A particle in a polyiamond of 28 triangles

·· ·· ▲A ·· ·· ·· ·· ·· ·· ··
·· ▲B ▼C ▲D ·· ▲E ·· ▲F ·· ··
▲G ▼H ▲I ▼J ▲K ▼L ▲M ▼N ▲O ▼P
▼Q ▲R ▼S ▲T ▼U ▲V ▼W ·· ▼X ▲Y
·· ·· ·· ▼Z ▲a ▼b ·· ·· ·· ··

These equilateral triangles of side 1 are joined along their common edges. Bound the lowest eigenvalue λ₁ of the continuum −∇² with hard walls. Then enclose the next levels.

Bounds are rounded outwards (lower ones down, upper ones up), and the tabulated levels μ are rounded down. Gaps and ratios come from the printed bounds.

The area is 7√3, so Faber–Krahn gives λ₁ ≥ 1.498. Along the three lattice directions, chord lengths ℓ are at most (4, 4, 4) in V; (5, 4, 3) in H, I, J, K and N; (4, 4, 3) in S, T and U. Each chord costs at least π²/ℓ², |∇ψ|² is 2/3 of the three squared derivatives' sum, and no triangle, listed or not, has a smaller Σ1/ℓ² than the first, so λ₁ ≥ (2π²/3)(1/16 + 1/16 + 1/16) ≥ 1.233.

Crouzeix–Raviart functions are linear on each triangle and match only at edge midpoints. Their lowest level μ obeys μu = 16u − 4s, where s sums u over the other edges of an edge's two triangles. By Collatz–Wielandt, the largest s/u for any positive u on the 32 inner edges bounds μ from below:

edge | u | s | s/u ≤
AC | 13 | 20 + 25 = 45 | 3.462
BC | 20 | 13 + 32 + 25 = 70 | 3.500
BH | 32 | 20 + 31 + 61 = 112 | 3.500
CD | 25 | 13 + 20 + 53 = 86 | 3.440
DJ | 53 | 25 + 77 + 84 = 186 | 3.510
EL | 37 | 75 + 54 = 129 | 3.487
FN | 18 | 38 + 22 = 60 | 3.334
GH | 31 | 32 + 14 + 61 = 107 | 3.452
GQ | 14 | 31 + 17 = 48 | 3.429
HI | 61 | 32 + 31 + 77 + 72 = 212 | 3.476
IJ | 77 | 53 + 61 + 72 + 84 = 270 | 3.507
IS | 72 | 61 + 77 + 45 + 69 = 252 | 3.500
JK | 84 | 53 + 77 + 75 + 88 = 293 | 3.489
KL | 75 | 37 + 84 + 88 + 54 = 263 | 3.507
KU | 88 | 84 + 75 + 78 + 70 = 307 | 3.489
LM | 54 | 37 + 75 + 38 + 39 = 189 | 3.500
MN | 38 | 18 + 54 + 39 + 22 = 133 | 3.500
MW | 39 | 54 + 38 + 42 = 134 | 3.436
NO | 22 | 18 + 38 + 10 + 10 = 76 | 3.455
OP | 10 | 22 + 10 = 32 | 3.200
OX | 10 | 22 + 10 + 3 = 35 | 3.500
QR | 17 | 14 + 45 = 59 | 3.471
RS | 45 | 72 + 17 + 69 = 158 | 3.512
ST | 69 | 72 + 45 + 78 + 47 = 242 | 3.508
TU | 78 | 88 + 69 + 47 + 70 = 274 | 3.513
TZ | 47 | 69 + 78 + 18 = 165 | 3.511
UV | 70 | 88 + 78 + 42 + 37 = 245 | 3.500
VW | 42 | 39 + 70 + 37 = 146 | 3.477
Vb | 37 | 70 + 42 + 16 = 128 | 3.460
XY | 3 | 10 | 3.334
Za | 18 | 47 + 16 = 63 | 3.500
ab | 16 | 37 + 18 = 55 | 3.438

So μ ≥ 16 − 4×137/39 = 76/39, from TU. Liu's bound 1/λ₁ ≤ 1/μ + (0.1893h)² allows for what such functions miss on triangles of side h. With h = 1 it gives λ₁ ≥ 1.821. From above, take a continuous piecewise linear ψ with these values on the lattice with h = 1/2, where dots lie on the wall:

             ·
           ·   ·
         ·   2   ·       ·       ·
       ·   6   6   ·   ·   ·   ·   ·
     ·   8  12  10   ·   4   ·   1   ·   ·   ·
   ·   8  15  18  15  11   7   3   1   0   ·
 ·   5  12  17  20  18  13   6   ·   0   ·
   ·   5  10  15  18  15   9   ·   ·   0   ·
     ·   ·   ·  10  12   8   ·       ·   ·   ·
               ·   5   5   ·
                 ·   ·   ·

With Σψ² = 4144 and Σψψ′ = 10509 over neighbouring pairs, λ₁ ≤ 32(12432 − 10509)/(12432 + 10509) ≤ 2.683. On finer meshes, the same two methods give:

h | edges | μ | lower | upper | gap/upper | time
1/2 | 148 | 2.279 | 2.233 | 2.673 | 16% | 10 ms
1/4 | 632 | 2.3767 | 2.364 | 2.519 | 6.2% | 20 ms
1/8 | 2608 | 2.41427 | 2.411 | 2.469 | 2.3% | 50 ms
1/16 | 10592 | 2.429 | 2.428 | 2.451 | 0.94% | 0.8 s (also bounding λ₂ to λ₉)

The finest mesh also proves λ₂ ≥ ρ = 4.48. For a normalized trial state u of energy Λ < ρ and a field σ with div σ = −Λu, let η² = ∫|σ − ∇u|². Lehmann–Goerisch gives 1/λ₁ ≤ 1/Λ + ρη²/(Λ²(ρ − Λ)).

degree | triangles | η² | lower | upper Λ | gap/upper | time
2 | 112 | 0.040 | 2.382 | 2.468 | 3.5% | 10 ms
4 | 112 | 0.010 | 2.423 | 2.4455 | 0.92% | 20 ms
2 | 240, graded | 0.0058 | 2.431 | 2.4445 | 0.55% | 20 ms
4 | 368, graded | 4.8×10⁻⁵ | 2.43918 | 2.439294 | 0.0047% | 60 ms

With λ₆ ≥ 9.65 and five trial states of degree 4, the matrix form of the same bound gives:

level | Liu, h = 1/16 | lower | upper | upper over λ₁'s
2 | 4.480 | 4.49206 | 4.49221 | 1.84
3 | 6.558 | 6.6075 | 6.6089 | 2.71
4 | 7.964 | 8.0059 | 8.0077 | 3.28
5 | 8.693 | 8.7246 | 8.7265 | 3.58